The vertical singlet–triplet gap of hexafluorobenzene, by partitioning

Hexafluorobenzene, C₆F₆, has the SMILES Fc1c(F)c(F)c(F)c(F)c1F, whose order numbers its heavy atoms. It is held planar, with these (y, z) in Å and their images under y → −y and z → −z: F1 (0, 2.73), C2 (0, 1.39), C3 (−1.21, 0.70), F4 (−2.36, 1.37). Ĥ is the Coulomb Hamiltonian of 18 π electrons (72 more are frozen) in 11 orbitals: π₁² π₂² π₃² π₄² π₅² π₆² π₇² π₈² π₉² of Hartree–Fock (RHF) in 6-31G, and the lowest 2 of the 3 virtual π combinations closest to the STO-3G space. Its rounded integrals define a finite-basis problem, not the continuum one. Energies are in mEh, with totals counted from E(RHF) = −823.488 Eh. The Fock levels are π₁ −791, π₂ −762, π₃ −759 (25% each on F1 and F8), π₄ −736, π₅ −733 (32% each on F1 and F8), π₆ −727 (18% each on F1 and F8), π₇ −557, π₈ −414 (27% each on C2 and C7), π₉ −411, π₁₀ 117 and π₁₁ 120 (31% each on C2 and C7). Percentages are uncertified weights of orbitals on atoms and, below, of vectors in excitations i → a of the RHF determinant (only the largest are listed). The active orbitals are then relaxed to minimize the mean energy of the two states below (CASSCF), and keep their names.

Bound G = E(triplet) − E(singlet) between the lowest states of each spin in these orbitals (labels in D₂h), from growing sets of perturbatively selected configurations. Bounds are rounded outwards. Widths are taken from the printed bounds; other table entries, intermediate steps and diagnostics use unrounded values.

As an exception, the bounds on G come from the printed bounds on the two energies. The Ritz bound U is rounded up.

Each set starts from the heaviest configuration in its spin's lowest state, as found by an untimed diagonalization. The kept configurations give a Ritz bound U, with residual r. Replacing Ĥ's block among the others by anything smaller gives a lower bound, as a small Schur complement. Two choices are a flat floor q, and a scaled diagonal U + κ(D − U), with D each configuration's mean energy. The best q and κ are found from that whole block, and proved by Cholesky factorizations. For small r, the scaled bound is usually about U − e₂/κ, where e₂ = Σr²/(D − U) is the second-order correction.

The singlet (326 ¹Ag states) starts from RHF's occupations. Its largest second-order terms are 15.8 (π₈ π₉ → π₁₀ π₁₁), 10.8 (π₉² → π₁₀²) and 10.3 (π₈² → π₁₁²). With a residual norm of 189.38 and q = 326, the flat bound is 163.35 − √(162.65² + 189.38²) ≈ −86.3.
kept | ms | U | ‖r‖ | q | flat bound | e₂ | κ | scaled bound | state that limits κ
1 | 21 | 0.8 | 189 | 326 | −86.3 | 54.1 | 0.57 | −77.2 | 29% π₇ → π₁₁
4 | 19 | −24.6 | 135 | 340 | −69.6 | 23.0 | 0.61 | −60.1 | 32% π₈² → π₁₁²
12 | 20 | −39.9 | 86.7 | 413 | −56.7 | 6.34 | 0.69 | −49.3 | 6.4% π₁ π₇ → π₁₀²
34 | 21 | −44.9 | 42.7 | 436 | −49.3 | 1.23 | 0.71 | −46.9 | 10% π₆ π₈ → π₁₀²
74 | 25 | −46.06 | 14.8 | 658 | −46.40 | 0.120 | 0.73 | −46.24 | 7.0% π₂ π₄ π₉ → π₁₀ π₁₁²
148 | 39 | −46.167 | 4.58 | 1229 | −46.186 | 0.00957 | 0.75 | −46.182 | 9.7% π₅ π₆ π₇ π₈ → π₁₀² π₁₁²
With 74 kept, the scaled bound is 0.064 under the uncertified −46.176, and the flat one 0.22.

The triplet (372 ³B₁u states) starts from π₉ → π₁₀. Left outside is a state that is 93% π₈ → π₁₁, too low for a useful κ. With a residual norm of 158.55 and q = 149, the flat bound is 166.10 − √(17.10² + 158.55²) ≈ 6.6.
kept | ms | U | ‖r‖ | q | flat bound | e₂ | κ | scaled bound | state that limits κ
1 | 14 | 183.3 | 159 | 149 | 6.6 | – | – | – | 93% π₈ → π₁₁
5 | 26 | 158.6 | 150 | 538 | 104.8 | 34.1 | 0.64 | 108.7 | 18% π₇ π₈ → π₁₀²
15 | 26 | 130.8 | 72.5 | 550 | 118.0 | 4.95 | 0.71 | 123.5 | 18% π₆ → π₁₁
36 | 27 | 126.5 | 38.7 | 552 | 122.4 | 1.11 | 0.71 | 124.8 | 24% π₆ → π₁₁
84 | 32 | 125.58 | 15.1 | 891 | 125.26 | 0.159 | 0.74 | 125.35 | 12% π₅ π₇ π₉ → π₁₀ π₁₁²
167 | 53 | 125.429 | 4.06 | 926 | 125.405 | 0.00911 | 0.77 | 125.415 | 8.9% π₃ π₅ π₇ → π₁₀² π₁₁
With 84 kept, the scaled bound is 0.069 under the uncertified 125.419, and the flat one 0.16. Plain U − e₂ is no bound: with 15 kept it gives 125.85, above that 125.419. Ignoring the signs outside the kept 84, as Gershgorin's discs do, would cut κ from 0.74 to −0.04.

Factorizations show that no other symmetry of either spin in this space falls below its bound. Row by row, with the better lower bound, G lies in [5.8, 260.5], [133.3, 218.7], [163.4, 180.1], [169.7, 173.4], [171.41, 171.82] and [171.582, 171.611]. The last is [4.6689, 4.6698] eV, with a width of 0.017% of the uncertified |G| = 171.6 mEh. In this space the singlet is lower, as row 1 is the first to show.